Critical couplings of the tail 1/r⁸ + 4/r¹² outside a hard core, from Birman–Schwinger traces

In the continuum in three dimensions, H = −∇² − g v(r) (ħ = 1, mass ½), with v(r) = 1/r⁸ + 4/r¹² outside a hard core at r = 1, where the wavefunction vanishes. Bound states with ℓ = 0 appear at couplings g₁ < g₂ < …. Bound the first two from the sums Tₙ = Σⱼ gⱼ⁻ⁿ, then repeat for ℓ = 1 and for ℓ = 2.

Bounds are rounded outwards (lower ones down, upper ones up). Percentages come from the printed numbers.

At zero energy the decaying radial function is f/r, with f″ = −g v f and f(∞) = 1. It fits the core when the Jost function D(g) = f(1) vanishes. In f = Σ(−g)ⁿfₙ, with f₀ = 1, the step from v fₙ to fₙ₊₁ turns r^(−p) into r^(2−p)/((p − 2)(p − 1)). With D = Σ(−g)ⁿdₙ:

v f₀ = 1/r⁸ + 4/r¹²
f₁ = 1/(42r⁶) + 2/(55r¹⁰)
d₁ = 1/42 + 2/55 = 139/2310 ≈ 0.06017316
v f₁ = 1/(42r¹⁴) + 152/(1155r¹⁸) + 8/(55r²²)
f₂ = 1/(6552r¹²) + 19/(39270r¹⁶) + 2/(5775r²⁰)
d₂ = 1/6552 + 19/39270 + 2/5775 = 30103/30630600 ≈ 0.0009827754
d₃ ≈ 7.348730×10⁻⁶, d₄ ≈ 3.138721×10⁻⁸, d₅ ≈ 8.660329×10⁻¹¹, d₆ ≈ 1.669872×10⁻¹³

Decimals are shown rounded, and later steps use unrounded values. D is the determinant Π(1 − g/gⱼ) of a positive kernel, so T₁ = d₁, T₂ = d₁T₁ − 2d₂, and so on by Newton's identities:

T₂ = 19321/5336100 − 30103/15315300 = 21689/13103090 ≈ 0.001655258
T₃ ≈ 0.00009960213 − 0.00005913670 + 0.00002204619 ≈ 0.00006251162
T₄ ≈ 3.761522×10⁻⁶ − 1.626747×10⁻⁶ + 4.421963×10⁻⁷ − 1.255489×10⁻⁷ ≈ 2.451422×10⁻⁶
T₅ ≈ 9.678332×10⁻⁸, T₆ ≈ 3.826197×10⁻⁹

Positivity means Tₙ^(−1/n) < g₁ < Tₙ₋₁/Tₙ. By Bonferroni's inequalities, the first zero of D cut off at order n is a lower bound for odd n and an upper one for even n. A validated node count gives 25.2859346 < g₁ < 25.2859347, and brackets give each printed bound's relative error, from the middle of that interval.

n | Tₙ^(−1/n) | Tₙ₋₁/Tₙ | zero at order n
1 | 16.6 (34%) | none | 16.6 (34%)
2 | 24.57 (2.8%) | 36.4 (44%) | none
3 | 25.196 (0.36%) | 26.5 (4.8%) | 24.80 (1.9%)
4 | 25.272 (0.055%) | 25.51 (0.89%) | 25.324 (0.15%)
5 | 25.2836 (0.0092%) | 25.329 (0.17%) | 25.2840 (0.0077%)
6 | 25.28553 (0.0016%) | 25.2950 (0.036%) | 25.286002 (0.00027%)

Four traces also define a 2×2 Ritz problem, (T₁ − gT₂)(T₃ − gT₄) = (T₂ − gT₃)², or g² − 293.5125g + 6809.389 = 0. Its roots G₁ ≈ 25.3972 and G₂ ≈ 268.12 give g₁ ≤ 25.40, 2.0 times closer than T₃/T₄, and g₂ ≤ 269. Taking G₂⁻⁴ ≈ 1.94×10⁻¹⁰ out of T₄ raises that trace's bound from 25.27234 to g₁ ≥ 25.27284, which removes 3.7% of its error. Taking G₁⁻² ≈ 0.0015503 out of T₂ gives g₂ ≥ 97, which is 18% below the node count's g₂ ≈ 118.41.

For ℓ = 1, the divisor is (p − 2)(p + 1):
v f₀ = 1/r⁸ + 4/r¹²
f₁ = 1/(54r⁶) + 2/(65r¹⁰)
d₁ = 1/54 + 2/65 = 173/3510 ≈ 0.04928775
v f₁ = 1/(54r¹⁴) + 184/(1755r¹⁸) + 8/(65r²²)
f₂ = 1/(9720r¹²) + 23/(66690r¹⁶) + 2/(7475r²⁰)
d₂ = 1/9720 + 23/66690 + 2/7475 = 197497/276096600 ≈ 0.0007153185
d₃ ≈ 4.912942×10⁻⁶, d₄ ≈ 1.962832×10⁻⁸
T₂ = 29929/12320100 − 197497/138048300 = 537659/538388370 ≈ 0.0009986453
T₃ ≈ 0.00004922098 − 0.00003525644 + 0.00001473883 ≈ 0.00002870337
T₄ ≈ 1.41472436×10⁻⁶ − 7.1434942×10⁻⁷ + 2.4214787×10⁻⁷ − 7.851329×10⁻⁸ ≈ 8.640095×10⁻⁷
Then g² − 357.3440g + 10715.54 = 0, so 32.800 ≤ g₁ ≤ 33.05 and, from T₂, 109 ≤ g₂ ≤ 325.

For ℓ = 2, the divisor is (p − 2)(p + 3):
v f₀ = 1/r⁸ + 4/r¹²
f₁ = 1/(66r⁶) + 2/(75r¹⁰)
d₁ = 1/66 + 2/75 = 23/550 ≈ 0.04181818
v f₁ = 1/(66r¹⁴) + 24/(275r¹⁸) + 8/(75r²²)
f₂ = 1/(13464r¹²) + 1/(3850r¹⁶) + 2/(9375r²⁰)
d₂ = 1/13464 + 1/3850 + 2/9375 = 161207/294525000 ≈ 0.0005473457
d₃ ≈ 3.483237×10⁻⁶, d₄ ≈ 1.309536×10⁻⁸
T₂ = 529/302500 − 161207/147262500 = 529759/809943750 ≈ 0.0006540689
T₃ ≈ 0.00002735197 − 0.00002288900 + 0.00001044971 ≈ 0.00001491268
T₄ ≈ 6.236211×10⁻⁷ − 3.580018×10⁻⁷ + 1.456626×10⁻⁷ − 5.238143×10⁻⁸ ≈ 3.589005×10⁻⁷
Then g² − 425.2135g + 15845.63 = 0, so 40.857 ≤ g₁ ≤ 41.28 and, from T₂, 122 ≤ g₂ ≤ 384.

In these two cases node counts give g₁ ≈ 32.829 and 40.909, and g₂ ≈ 136.15 and 154.08, so g₂/g₁ goes from 4.68 to 4.15 and 3.77. Bargmann's 1/T₁ now falls short of g₁ by 38% and 42%, and T₂^(−1/2) by 3.6% and 4.4%. Since 41.28 < 97, the first ℓ = 2 level binds before the second ℓ = 0 level.